Ground-state bootstrap of an anharmonic well in a magnetic field

A spinless particle of unit mass and charge moves in ℝ², with ħ = 1, in a uniform field B = 1 across the plane. H = ½(p − A)² + V, with A = ½B(−y, x) and
  V = 0.5x² + 0.5x⁴ + 0.5y² + 0.1y⁴ + 0.5xy².
Bound the ground energy E₀ on both sides.

Bounds, including those on V and trial energies, are rounded outwards (lower ones down, upper ones up). Widths and growth factors come from the printed numbers, and keep two significant digits.

Expanded,
  H = 0.5p_x² + 0.5p_y² − 0.5xp_y + 0.5yp_x + 0.5x⁴ + 0.1y⁴ + 0.5xy² + 0.625x² + 0.625y².
Means are averaged over the symmetry y → −y with complex conjugation. The equations of motion are
  i[H, x] = p_x + 0.5y
  i[H, y] = p_y − 0.5x
  i[H, p_x] = 0.5p_y − 2x³ − 0.5y² − 1.25x
  i[H, p_y] = −0.5p_x − 0.4y³ − xy − 1.25y
and stationarity gives
  O = y: ⟨p_y⟩ − 0.5⟨x⟩ = 0
  O = p_x: 0.5⟨p_y⟩ − 2⟨x³⟩ − 0.5⟨y²⟩ − 1.25⟨x⟩ = 0
  O = xy: ⟨xp_y⟩ + ⟨yp_x⟩ − 0.5⟨x²⟩ + 0.5⟨y²⟩ = 0
  O = xp_x: ⟨p_x²⟩ + 0.5⟨xp_y⟩ + 0.5⟨yp_x⟩ − 2⟨x⁴⟩ − 0.5⟨xy²⟩ − 1.25⟨x²⟩ = 0
  O = yp_y: ⟨p_y²⟩ − 0.5⟨xp_y⟩ − 0.5⟨yp_x⟩ − 0.4⟨y⁴⟩ − ⟨xy²⟩ − 1.25⟨y²⟩ = 0
No operator lowers the ground energy, so ⟨O†[H, O]⟩ ≥ 0:
  O = x − iy: −⟨xp_y⟩ + ⟨yp_x⟩ + 0.5⟨x²⟩ + 0.5⟨y²⟩ + 1 ≥ 0
  O = p_x + ip_y: −0.5⟨p_x²⟩ − 0.5⟨p_y²⟩ + 2⟨x³p_y⟩ − 0.4⟨y³p_x⟩ − ⟨xyp_x⟩ + 0.5⟨y²p_y⟩ + 1.25⟨xp_y⟩ − 1.25⟨yp_x⟩ + 3⟨x²⟩ + 0.6⟨y²⟩ + 0.5⟨x⟩ + 1.25 ≥ 0
  O = p_x − ip_y: 0.5⟨p_x²⟩ + 0.5⟨p_y²⟩ − 2⟨x³p_y⟩ + 0.4⟨y³p_x⟩ + ⟨xyp_x⟩ − 0.5⟨y²p_y⟩ − 1.25⟨xp_y⟩ + 1.25⟨yp_x⟩ + 3⟨x²⟩ + 0.6⟨y²⟩ + 0.5⟨x⟩ + 1.25 ≥ 0
  O = p_x − ix: −⟨p_x²⟩ + 0.5⟨xp_y⟩ − 0.5⟨yp_x⟩ − 2⟨x⁴⟩ − 0.5⟨xy²⟩ + 1.75⟨x²⟩ + 1.125 ≥ 0
  O = p_y − iy: −⟨p_y²⟩ + 0.5⟨xp_y⟩ − 0.5⟨yp_x⟩ − 0.4⟨y⁴⟩ − ⟨xy²⟩ − 0.65⟨y²⟩ + 0.5⟨x⟩ + 1.125 ≥ 0
Products of x and p are Weyl-ordered.

The lowest Landau level and V ≥ −0.001, which a sum of squares proves, give E₀ ≥ 0.499. With mixed moments, H equals 1.2 + v†Gv, where the positive pivots of G's Gaussian elimination show that it is a sum of squares:
  v = (p_y, ip_x, y², x², iy, x, 1), G = [0.5, −0.195, 0, 0, −0.581, −0.25, 0; −0.195, 0.5, 0.175, −0.049, 0.25, 0.696, −0.0168; 0, 0.175, 0.1, 0, 0.0099, 0.25, −0.0263; 0, −0.049, 0, 0.5, −0.003, 0, −0.179; −0.581, 0.25, 0.0099, −0.003, 0.6776, 0.324, −0.001; −0.25, 0.696, 0.25, 0, 0.324, 0.983, −0.049; 0, −0.0168, −0.0263, −0.179, −0.001, −0.049, 0.077], pivots ≈ 0.50, 0.42, 0.028, 0.48, 0.0012, 0.0032, 0.0048
So E₀ ≥ 1.2.

By themselves, squares O†O with O above weight 2 add nothing, since their leading terms can't cancel. They count in the rows that impose both ⟨O†O⟩ ≥ 0 and ⟨O†[H, O]⟩ ≥ 0. The weights are 1 for x and y and 2 for each momentum. The table has the least and greatest ⟨H⟩ that the constraints allow, for all O up to a weight, from exactly checked semidefinite duals. The width between them is relative to E₀ − min V ≈ 1.33.

constraints | free moments | lower | upper | width | seconds
squares only | 16 | 1.20 | none | — | 0.01
both, weight 2 | 13 | 1.20 | 1.64 | 0.33 | 0.03
both, weight 3 | 27 | 1.32667 | 1.338 | 0.0085 | 0.07
both, weight 4 | 43 | 1.3275144 | 1.327598 | 6.3×10⁻⁵ | 0.3
both, weight 5 | 70 | 1.32751772 | 1.32751779 | 5.3×10⁻⁸ | 2

A trial state with 46 oscillator states a mode gives E₀ ≤ 1.32751773. With constraints left out at weight 3, each bound's distance from the opposite end of the best interval, [1.32751772, 1.32751773], grows by the factor in brackets:

restriction | lower | upper
momenta appear in no product | 1.3230 (×5.3) | 1.56 (×22)
no O above weight 2 mixes variables | 1.3260 (×1.8) | 1.345 (×1.7)
⟨O†[H, O]⟩ ≥ 0 only to weight 2, stationarity kept | 1.20 (×150) | 1.64 (×30)
⟨O†O⟩ only to weight 2 | 1.21 (×140) | 1.62 (×28)

With ⟨H⟩ at most the trial state's energy, the constraints bound other means, beside uncertified values.

mean of | certified at weight 3 | an optimum with squares only
L = xp_y − yp_x | [0.0156, 0.0187] | 0.0074
x² + y² | [0.7080, 0.7133] | 0.79
x | [−0.0826, −0.0760] | −0.070
x² − y² | [−0.1126, −0.1076] | −0.083
(x² + y²)² | [0.988, 1.015] | 0.64

The trial states (x + iy)ᵐ exp(−(x² + y²)/4v) have energies
  m = 0: 0.25/v + 1.25v + 1.8v² ≤ 1.366 at v = 0.32
  m = 1: 0.5/v − 0.5 + 2.5v + 5.4v² ≤ 2.403 at v = 0.3
At B = 0, weight 3 and a trial state put the ground energy in [1.2395, 1.2409], so the diamagnetic shift is in [0.08661, 0.08802]. In other fields, at weight 3:

B | E₀ | ⟨xp_y − yp_x⟩
0.5 | [1.261, 1.275] | [0.0065, 0.0135]
1.5 | [1.4294, 1.4386] | [0.0212, 0.0312]
2 | [1.5641, 1.5715] | [0.025, 0.038]